SU(2) electrons at fillings 2/5, 3/5 and 11/10 of bilayer graphene's N = 2 Landau level, with softened Coulomb repulsion

Electrons with two degenerate flavours on the infinite plane are confined to bilayer graphene's N = 2 Landau level, with ν particles per flux quantum. Lengths are in magnetic lengths ℓ, and energies in e²/ℓ. The Coulomb law is softened over a length 1. The pair potential is v(r) = 1/√(r² + 1), with transform v̂(k) = 2π exp(−k)/k. The level's form factor is F = 1 − (1/2)x + (1/16)x², with x = k². We bound ε, the least interaction energy per particle less the uniform mean field, over all flavour states, in this projected model.

Bounds are rounded outwards: lower ones and their terms down, and upper ones (the trial states' energies) up. Gaps and percentages come from the printed numbers.

The guiding centres Rⱼ have a structure factor s = ⟨|Σⱼ exp(ik·Rⱼ)|²⟩/N ≥ 0, averaged over angles and without the mean density's peak. Write x = k² and [f] = ∫s f exp(−x/2) dx. A particle has on average aₘ = 2ν − 2(−1)ᵐ + [Lₘ] ≥ 0 partners of relative angular momentum m, with Laguerre's Lₘ(x). Swapping a pair's flavours gives −(−1)ᵐ, so the SU(2) generators' structure factor, also nonnegative, has moments [Lₘ]′ = 3 − (3/2)aₘ for even m and −3 + (1/2)aₘ for odd m. Pairs of holes can't be negative in number either, so aₘ ≥ 12 − 12/ν for odd m and 4 − 4/ν for even m. With U = (1 − (1/2)x + (1/16)x²)² v̂/(4π), ε = ε₀ + [U]/2, where ε₀ = −½∫U exp(−x/2) dx = −0.23678, rounded down. Since s ≥ 0, any W ≤ U has [W] ≤ [U], and any Y ≥ 0 has [Y] ≥ 0. A certificate is a W whose moment the constraints bound from below. Interval arithmetic proves each inequality for all x > 0.

ν = 2/5.
W = 0.007557L₀ + 0.003443L₁ + 0.001585L₂ + 0.000103L₄ + 0.000028L₅ = 0.012716 − 0.007165x + 0.002483x²/2 − 0.000692x³/6 + 0.000243x⁴/24 − 0.000028x⁵/120 ≤ U

x | 0.5 | 1 | 2 | 2.7 | 4 | 6.8 | 9.3 | 15
U | 0.2044 | 0.0582 | 0.0054 | 0.0007 | 0 | 0.0034 | 0.0239 | 0.1535
W | 0.0094 | 0.0067 | 0.0026 | 0.0007 | −0.0011 | 0.0034 | 0.0202 | 0.1307

So [W] = 0.011548 − 0.025432ν + 0.007557a₀ + 0.003443a₁ + 0.001585a₂ + 0.000103a₄ + 0.000028a₅, and ε ≥ −0.23678 + 0.00068 = −0.23610.

ν = 3/5. No short certificate was found that gains much.

ν = 11/10. No short certificate was found that gains much.

Upper bounds come from Hartree–Fock states with full flavours and one partly filled. Uniform occupation f of a flavour gives its particles fε₀.

State | ν = 2/5 | ν = 3/5 | ν = 11/10
uniform occupation | −0.0947 | −0.1420 | −0.2174
stripes | −0.2071 (period 4.9) | −0.2170 (period 4.9) | −0.2291 (period 7.1)
triangular Wigner crystal | −0.2166 | −0.2233 (of holes) | −0.2319
triangular crystal of 2-particle bubbles | −0.2138 | −0.2215 (of holes) | −0.2247
triangular crystal of 3-particle bubbles | −0.2026 | −0.2139 (of holes) | –
triangular crystal of 4-particle bubbles | −0.1863 | −0.2031 (of holes) | –

Optimized lower bounds follow, first from the pair constraints up to a given m, and last with one group of them left out.

Constraints | ν = 2/5 | ν = 3/5 | ν = 11/10 | Time
s ≥ 0 alone | −0.2368 | −0.2368 | −0.2368 | –
m ≤ 1 | −0.2368 | −0.2368 | −0.2368 | 0.1 s
m ≤ 3 | −0.2362 | −0.2368 | −0.2368 | 0.2 s
m ≤ 5 | −0.2361 | −0.2368 | −0.2368 | 0.2 s
m ≤ 7 | −0.2361 | −0.2368 | −0.2368 | 0.2 s
m ≤ 11 | −0.2361 | −0.2368 | −0.2368 | 0.3 s
m ≤ 15 | −0.2361 | −0.2368 | −0.2368 | 0.4 s
m ≤ 19 | −0.2361 | −0.2368 | −0.2368 | 0.3 s
m ≤ 19 without aₘ ≥ 0 | −0.2368 | −0.2368 | −0.2368 | –
m ≤ 19 without the flavour channel | −0.2361 | −0.2368 | −0.2368 | –
m ≤ 19 without hole pairs | – | – | −0.2368 | –

With gaps relative to the best trial energy:
At ν = 2/5, −0.2361 ≤ ε ≤ −0.2166 (9.0%); at maximal polarization, the pair constraints of the one partly filled flavour give ε ≥ −0.2360.
At ν = 3/5, −0.2368 ≤ ε ≤ −0.2233 (6.0%); at maximal polarization, the pair constraints of the one partly filled flavour give ε ≥ −0.2363.
At ν = 11/10, −0.2368 ≤ ε ≤ −0.2319 (2.1%); at maximal polarization, the pair constraints of the one partly filled flavour give ε ≥ −0.2324.

The first amplitudes at the relaxations' optima are uncertified, and 0 means under 0.0005. They're left out for ν = 3/5 and ν = 11/10.

m | 0 | 1 | 2 | 3 | 4 | 5 | 6 | 7
pseudopotential Vₘ | 0.432 | 0.364 | 0.313 | 0.273 | 0.244 | 0.221 | 0.203 | 0.189
ν = 2/5: aₘ with pair constraints | 0 | 0 | 0 | 2.52 | 0 | 0.98 | 3.58 | 0.08
in the best trial state | 0 | 0.59 | 0 | 2.01 | 0 | 2.12 | 0 | 1.28